Does a stack of four dielectric layers reflect at every angle up to 60°?

An infinite stack of period 1 has thicknesses d = 0.1, 0.2, 0.3 and 0.4 and permittivities ε = 4, 16, 20 and 10. Let ν be the period over the vacuum wavelength, and λ = (2πν)². Light that has angle θ in vacuum obeys −(p u′)′ = λ w u, with p = 1 and w = ε − sin²θ for TE waves, or p = 1/ε and w = 1 − sin²θ/ε for TM waves. The first gap runs from ν₁ to ν₂. Is any frequency in it for both polarizations and all θ ≤ 60°?

Bounds are rounded outwards (lower ones down, upper ones up). Percentages come from the printed numbers.

As θ grows w falls, so by min–max every edge rises, and only ν₂ at 0° and ν₁ at 60° matter. At 0° the two polarizations have the same bands, so start there with TE. The edges are the two lowest antiperiodic eigenvalues λⱼ = 1/xⱼ, and by Hadamard's theorem the period's transfer matrix has (2 + tr T)/4 = Π(1 − λxⱼ). A layer with r = d/p, m = wd and φ² = λrm multiplies (u, pu′) by [[cos φ, r sin φ/φ], [−λm sin φ/φ, cos φ]]. The running product T is a power series with exact rational coefficients, shown here cut short and rounded:

through layer | r | m | T₁₁ | T₁₂ | T₂₁ | T₂₂
1 | 0.1 | 0.4 | 1 − 0.02λ + 6.6667×10⁻⁵λ² | 0.1 − 0.00066667λ | −0.4λ + 0.0026667λ² | 1 − 0.02λ + 6.6667×10⁻⁵λ²
2 | 0.2 | 3.2 | 1 − 0.42λ + 0.0326λ² | 0.3 − 0.058λ | −3.6λ + 0.536λ² | 1 − 0.66λ + 0.0598λ²
3 | 0.3 | 6 | 1 − 2.4λ + 1.0304λ² | 0.6 − 0.616λ | −9.6λ + 8.096λ² | 1 − 3.36λ + 1.6768λ²
4 | 0.4 | 4 | 1 − 7.04λ + 7.3195λ² | 1 − 2.5467λ | −13.6λ + 26.443λ² | 1 − 6.56λ + 7.5755λ²

The full, unrounded product has
(2 + tr T)/4 ≈ 1 − 3.4 λ + 3.72373 λ² − 1.62943 λ³ + 0.381395 λ⁴ − 0.0554637 λ⁵ + …

The xⱼ are the Green's operator's eigenvalues, all positive, and Newton's identities give its traces sₙ = Σ xⱼⁿ:
s₁ = Σr Σm/4 = 1×13.6/4 = 3.4
s₂ ≈ 3.4 s₁ − 3.72373 × 2 ≈ 4.11254
s₃ ≈ 3.4 s₂ − 3.72373 s₁ + 1.62943 × 3 ≈ 6.21024
s₄ ≈ 3.4 s₃ − 3.72373 s₂ + 1.62943 s₁ − 0.381395 × 4 ≈ 9.81531
s₅ ≈ 3.4 s₄ − 3.72373 s₃ + 1.62943 s₂ − 0.381395 s₁ + 0.0554637 × 5 ≈ 15.9285

Since x₁ ≤ s₁, ν₁ ≥ 0.0863 (Lyapunov, Krein). The ratio sₙ/sₙ₋₁ bounds x₁ from below, being a weighted mean of the xⱼ. Likewise the roots of (s₃ − xs₂)(s₅ − xs₄) = (s₄ − xs₃)² are Ritz values, and bound x₁ and x₂ from below. From these s₂ to s₅, x² − 2.5301x + 1.4340 ≈ 0, so x₁ ≥ 1.6729 and x₂ ≥ 0.857. Each leaves less of s₅ for the other: x₁⁵ + x₂⁵ ≤ s₅, with x₂ ≤ x₁, gives x₁ ≤ 1.7294 and x₂ ≤ 1.24. The exact traces confirm all four. Without rounding, in terms of ν = 1/(2π√x), and ending at other traces, against a true gap of about 0.032167 (uncertified, from the roots of 2 + tr T):

last trace | ν₁ | ν₂ | share of the gap proved
1 | ≥ 0.0863 | ≥ 0.122 | none
2 | [0.111, 0.145] | ≥ 0.132 | none
3 | [0.117, 0.130] | ≥ 0.134 | 12.4%
4 | [0.1196, 0.1260] | [0.136, 0.308] | 31.1%
5 | [0.1210, 0.1231] | [0.143, 0.172] | 61.9%
6 | [0.12168, 0.12194] | [0.1511, 0.1563] | 90.7%
7 | [0.121772, 0.121796] | [0.15348, 0.15427] | 98.5%
8 | [0.1217811, 0.1217833] | [0.15388, 0.15400] | 99.8%
9 | [0.1217819, 0.1217821] | [0.153939, 0.153956] | 99.97%

For TM at 60°:

through layer | r | m | T₁₁ | T₁₂ | T₂₁ | T₂₂
1 | 0.4 | 0.08125 | 1 − 0.01625λ + 4.4010×10⁻⁵λ² | 0.4 − 0.0021667λ | −0.08125λ + 0.00044010λ² | 1 − 0.01625λ + 4.4010×10⁻⁵λ²
2 | 3.2 | 0.190625 | 1 − 0.58125λ + 0.048346λ² | 3.6 − 0.5015λ | −0.271875λ + 0.047699λ² | 1 − 0.3975λ + 0.028670λ²
3 | 6 | 0.28875 | 1 − 3.0788λ + 1.4341λ² | 9.6 − 7.7375λ | −0.560625λ + 0.53442λ² | 1 − 2.3033λ + 0.94303λ²
4 | 4 | 0.37 | 1 − 6.0613λ + 6.4945λ² | 13.6 − 25.041λ | −0.930625λ + 2.1797λ² | 1 − 6.5953λ + 6.4777λ²

The full, unrounded product has
(2 + tr T)/4 ≈ 1 − 3.164125 λ + 3.243066 λ² − 1.328666 λ³ + 0.2913430 λ⁴ − 0.03970952 λ⁵ + …

s₁ = Σr Σm/4 = 13.6×0.930625/4 = 3.164125
s₂ ≈ 3.164125 s₁ − 3.243066 × 2 ≈ 3.525555
s₃ ≈ 3.164125 s₂ − 3.243066 s₁ + 1.328666 × 3 ≈ 4.879829
s₄ ≈ 3.164125 s₃ − 3.243066 s₂ + 1.328666 s₁ − 0.2913430 × 4 ≈ 7.045475
s₅ ≈ 3.164125 s₄ − 3.243066 s₃ + 1.328666 s₂ − 0.2913430 s₁ + 0.03970952 × 5 ≈ 10.42814

From these s₂ to s₅, x² − 2.32276x + 1.21661 ≈ 0, so x₁ ≥ 1.5249 and x₂ ≥ 0.797. Then x₁ ≤ 1.5883 and x₂ ≤ 1.17. The exact traces confirm all four. Without rounding, in terms of ν = 1/(2π√x), and ending at other traces, against a true gap of about 0.03049:

last trace | ν₁ | ν₂ | share of the gap proved
1 | ≥ 0.0894 | ≥ 0.126 | none
2 | [0.116, 0.151] | ≥ 0.138 | none
3 | [0.122, 0.136] | ≥ 0.139 | 9.84%
4 | [0.1246, 0.1320] | [0.141, 0.329] | 29.5%
5 | [0.1262, 0.1289] | [0.147, 0.179] | 59.4%
6 | [0.12715, 0.12750] | [0.1548, 0.1604] | 89.5%
7 | [0.127277, 0.127311] | [0.15730, 0.15813] | 98.4%
8 | [0.1272895, 0.1272926] | [0.15771, 0.15783] | 99.8%
9 | [0.1272906, 0.1272910] | [0.157772, 0.157788] | 99.97%

So ν₁ at 60° lies in [0.1272906, 0.1272910] for TM, and nine traces likewise put it in [0.12456, 0.12457] for TE, against [0.153939, 0.153956] for ν₂ at 0°. Hence 0.1272910 < ν < 0.153939 is in the gap throughout, which is 83% of the gap proved at 0°.